Adsorbed layer on the stuffed kagome lattice, with V₁, V₁′, V₂, W, ε_A and ε_B

The infinite stuffed kagome lattice consists of the integer points (x, y), of type A where x and y are both even and B elsewhere, with metric R² = x² + xy + y². Each site has an occupation n = 0 or 1, and H = Σ V nᵢnⱼ + Σ W nᵢnⱼnₖ, counting each pair once, with couplings labelled by symmetry class. A particle also costs ε_A on type A and ε_B on type B. The particles model adatoms on the top (A) and bridge (B) sites of a close-packed layer, ignoring any lower symmetry of the substrate. W acts on every image of the equilateral triangle (0,0), (1,0), (0,1) (3/2 per site).

class | R² | example | pairs per site
1 | 1 | (0,0) to (1,0), A–B | 3/2
1′ | 1 | (1,0) to (0,1), B–B | 3/2
2 | 3 | (0,0) to (1,1), A–B | 3/2

Bound the least energy per site E₀ at each coverage θ from 0 to 1, for (V₁, V₁′, V₂, W, ε_A, ε_B) = (6, 5, −1, −2, 5, 0), (4, 1, 2, 2, 0, 2), (6, 5, 1, 3, 2, 0), (8, 6, 2, 4, 1, 0) and (12, 3, 3, −4, 0, 2).

With spatial averages θ = ⟨n⟩, P = ⟨nᵢnⱼ⟩ and T = ⟨nᵢnⱼnₖ⟩, the energy per site is E = (3/2)V₁P₁ + (3/2)V₁′P₁′ + (3/2)V₂P₂ + (3/2)WT + (1/4)ε_A θ_A + (3/4)ε_B θ_B. An inequality that holds in every state of a small cluster can be averaged over all the cluster's symmetry images. That makes it a linear constraint on these moments in any configuration, periodic or not. Below, a, b, c, … are the values on a cluster's sites, in order, and brackets give the classes of their pairs. Coexisting domains of two structures attain the chord between their points (θ, E). Kanamori's method proves a chord to be E₀ by writing E minus the chord as a sum of nonnegative terms. Overall θ = (θ_A + 3θ_B)/4.

For (6, 5, −1, −2, 5, 0), E = (5/4)θ_A + 9P₁ + (15/2)P₁′ − (3/2)P₂ − 3T. A search of periodic cells suggests these structures, with moments (θ_A, θ_B, P₁, P₁′, P₂, T):
I: the empty lattice; (0, 0, 0, 0, 0, 0); θ = 0, E = 0
II: particles only where x − y ≡ 0 mod 3 (12-site √3×√3 cell); (1/3, 1/3, 0, 0, 1/3, 0); θ = 1/3, E = −1/12
III: particles only where y ≡ 1 mod 2 (4-site cell); (0, 2/3, 0, 1/3, 0, 0); θ = 1/2, E = 5/2
IV: vacancies only where x − y ≡ 0 mod 3 (12-site √3×√3 cell); (2/3, 2/3, 1/3, 1/3, 2/3, 0); θ = 2/3, E = 16/3
V: the full lattice; (1, 1, 1, 1, 1, 1); θ = 1, E = 53/4

On the pair a (0,0), b (1,1) [types AB; in class 2], L₁ = ⟨b(1−a)⟩ = θ_B − P₂ ≥ 0.
On the sites of L₁, L₂ = ⟨a(1−b)⟩ = θ_A − P₂ ≥ 0.
On the equilateral triangle a (0,0), b (1,0), c (0,1) [types ABB; bc in class 1′; abc in T], L₃ = ⟨bc(1−a)⟩ = P₁′ − T ≥ 0.
Chord I–II is exact, as E + (1/4)θ = (3/16)L₁ + (21/16)L₂ + 3L₃ + 9P₁ + (9/2)P₁′ ≥ 0.
On (1,0), (0,1), (1,1) [types BBB; all pairs in class 1′], the integer N = a+b+c has ⟨N⟩ = 3θ_B and ⟨N²⟩ = 3θ_B + 6P₁′, so (N−1)(N−2) ≥ 0 gives L₄ = 1 − 3θ_B + 3P₁′ ≥ 0.
On (0,0), (1,0), (0,1) [types ABB; ab, ac in class 1; bc in 1′; abc in T], L₅ = ⟨(1−a)(1−b)(1−c)⟩ = 1 − θ_A − 2θ_B + 2P₁ + P₁′ − T ≥ 0.
Chord II–III is exact, as E − ((31/2)θ − 21/4) = (3/2)L₂ + (9/8)L₄ + (33/8)L₅ + (3/4)P₁ + (9/8)T ≥ 0.
On (1,0), (0,1) [types BB; in class 1′], L₆ = ⟨(1−a)(1−b)⟩ = 1 − 2θ_B + P₁′ ≥ 0.
Chord III–IV is exact, as E − (17θ − 6) = (3/2)L₂ + (3/4)L₄ + (9/2)L₅ + (3/4)L₆ + (3/2)T ≥ 0.
On (0,0), (1,0) [types AB; in class 1], L₇ = ⟨(1−a)(1−b)⟩ = 1 − θ_A − θ_B + P₁ ≥ 0.
Chord IV–V is exact, as E − ((95/4)θ − 21/2) = (3/16)L₁ + (21/16)L₂ + 3L₅ + (9/2)L₆ + 3L₇ ≥ 0.

So at chemical potential μ the ground state has θ = 1/3 for −1/4 < μ < 31/2, θ = 1/2 for 31/2 < μ < 17 and θ = 2/3 for 17 < μ < 95/4. A linear program at fixed θ also bounds E₀, starting from the range that the one-site moments leave each term alone (Fréchet's inequalities). The table gives its bound at the θ of II, III and IV as larger clusters are admitted, and the worst gap there, relative to the 37/18 by which II beats a random arrangement with the same θ, which has E = 71/36.

θ | 1/3 | 1/2 | 2/3 | gap
each term alone (Fréchet) | −13/12 | −13/8 | 10/3 | 201%
plus L on ≤ 3 sites | −1/12 | 5/2 | 16/3 | 0

For (4, 1, 2, 2, 0, 2), E = (3/2)θ_B + 6P₁ + (3/2)P₁′ + 3P₂ + 3T. The candidates are:
I: θ = 0, E = 0
VI: particles on type A and vacancies on type B; (1, 0, 0, 0, 0, 0); θ = 1/4, E = 0
VII: vacancies on type A and particles on type B; (0, 1, 0, 1, 0, 0); θ = 3/4, E = 3
V: θ = 1, E = 15

Chord I–VI is exact, as E = (3/2)θ_B + 6P₁ + (3/2)P₁′ + 3P₂ + 3T ≥ 0.
Chord VI–VII is exact, as E − (6θ − 3/2) = (3/2)L₅ + 3P₁ + 3P₂ + (9/2)T ≥ 0.
On the sites of L₁, L₈ = ⟨(1−a)(1−b)⟩ = 1 − θ_A − θ_B + P₂ ≥ 0.
On (0,0), (1,0), (0,1) [types ABB; ab, ac in class 1; abc in T], L₉ = ⟨a(1−b)(1−c)⟩ = θ_A − 2P₁ + T ≥ 0.
Chord VII–V is exact, as E − (48θ − 33) = (3/2)L₆ + 12L₇ + 3L₈ + 3L₉ + (33/2)(1 − θ_B) ≥ 0.
So θ = 1/4 for 0 < μ < 6 and θ = 3/4 for 6 < μ < 48.

For (6, 5, 1, 3, 2, 0), E = (1/2)θ_A + 9P₁ + (15/2)P₁′ + (3/2)P₂ + (9/2)T. The candidates are:
I: θ = 0, E = 0
VIII: particles only at (1,−3), (1,−1), (0,1), (1,3), (1,5), with periods (2,0), (−4,10) (20-site cell); (0, 1/3, 0, 0, 0, 0); θ = 1/4, E = 0
II: θ = 1/3, E = 2/3
III: θ = 1/2, E = 5/2
VII: θ = 3/4, E = 15/2
V: θ = 1, E = 23

Chord I–VIII is exact, as E = (1/2)θ_A + 9P₁ + (15/2)P₁′ + (3/2)P₂ + (9/2)T ≥ 0.
On the rhombus a (0,0), b (1,0), c (0,1), d (1,1) [types ABBB; ab, ac in 1; bc, bd, cd in 1′; ad in 2], N = a+b+c+d has ⟨N⟩ = θ_A + 3θ_B and ⟨N²⟩ = θ_A + 3θ_B + 4P₁ + 6P₁′ + 2P₂, so (N−1)(N−2) ≥ 0 gives L₁₀ = 1 − θ_A − 3θ_B + 2P₁ + 3P₁′ + P₂ ≥ 0.
Chord VIII–II is exact, as E − (8θ − 2) = (1/2)L₄ + (3/2)L₁₀ + 6P₁ + (3/2)P₁′ + (9/2)T ≥ 0.
Chord II–III is exact, as E − (11θ − 3) = (3/4)L₄ + (3/4)L₅ + (3/2)L₁₀ + (9/2)P₁ + (21/4)T ≥ 0.
Chord III–VII is exact, as E − (20θ − 15/2) = (9/2)L₅ + 3L₆ + (3/2)P₂ + 9T ≥ 0.
Chord VII–V is exact, as E − (62θ − 39) = (15/2)L₆ + 18L₇ + (3/2)L₈ + (9/2)L₉ + 12(1 − θ_B) ≥ 0.
So θ = 1/4 for 0 < μ < 8, θ = 1/3 for 8 < μ < 11, θ = 1/2 for 11 < μ < 20 and θ = 3/4 for 20 < μ < 62.

For (8, 6, 2, 4, 1, 0), E = (1/4)θ_A + 12P₁ + 9P₁′ + 3P₂ + 6T. The candidates are:
I: θ = 0, E = 0
VIII: θ = 1/4, E = 0
III: θ = 1/2, E = 3
VII: θ = 3/4, E = 9
V: θ = 1, E = 121/4

Chord I–VIII is exact, as E = (1/4)θ_A + 12P₁ + 9P₁′ + 3P₂ + 6T ≥ 0.
Chord VIII–III is exact, as E − (12θ − 3) = (1/4)L₄ + (11/4)L₁₀ + (13/2)P₁ + (1/4)P₂ + 6T ≥ 0.
Chord III–VII is exact, as E − (24θ − 9) = (23/4)L₅ + (13/4)L₆ + (1/2)P₁ + 3P₂ + (47/4)T ≥ 0.
Chord VII–V is exact, as E − (85θ − 219/4) = 9L₆ + 24L₇ + 3L₈ + 6L₉ + (75/4)(1 − θ_B) ≥ 0.
So θ = 1/4 for 0 < μ < 12, θ = 1/2 for 12 < μ < 24 and θ = 3/4 for 24 < μ < 85.

For (12, 3, 3, −4, 0, 2), E = (3/2)θ_B + 18P₁ + (9/2)P₁′ + (9/2)P₂ − 6T. The candidates are:
I: θ = 0, E = 0
VI: θ = 1/4, E = 0
III: θ = 1/2, E = 5/2
VII: θ = 3/4, E = 6
V: θ = 1, E = 45/2

On the sites of L₉, ⟨ab(1−c) + ac(1−b)⟩ = 2P₁ − 2T, so L₁₁ = P₁ − T ≥ 0.
Chord I–VI is exact, as E = (9/2)L₃ + (3/2)L₁₁ + (3/2)θ_B + (33/2)P₁ + (9/2)P₂ ≥ 0.
Chord VI–III is exact, as E − (10θ − 5/2) = (3/2)L₅ + L₁₀ + (9/2)L₁₁ + (17/2)P₁ + (7/2)P₂ ≥ 0.
Chord III–VII is exact, as E − (14θ − 9/2) = (7/2)L₅ + L₆ + (5/2)L₁₁ + (17/2)P₁ + (9/2)P₂ ≥ 0.
Chord VII–V is exact, as E − (66θ − 87/2) = (9/2)L₆ + 12L₇ + (9/2)L₈ + 6L₁₁ + (45/2)(1 − θ_B) ≥ 0.
So θ = 1/4 for 0 < μ < 10, θ = 1/2 for 10 < μ < 14 and θ = 3/4 for 14 < μ < 66.

The searches whose results were kept took 0.7 s.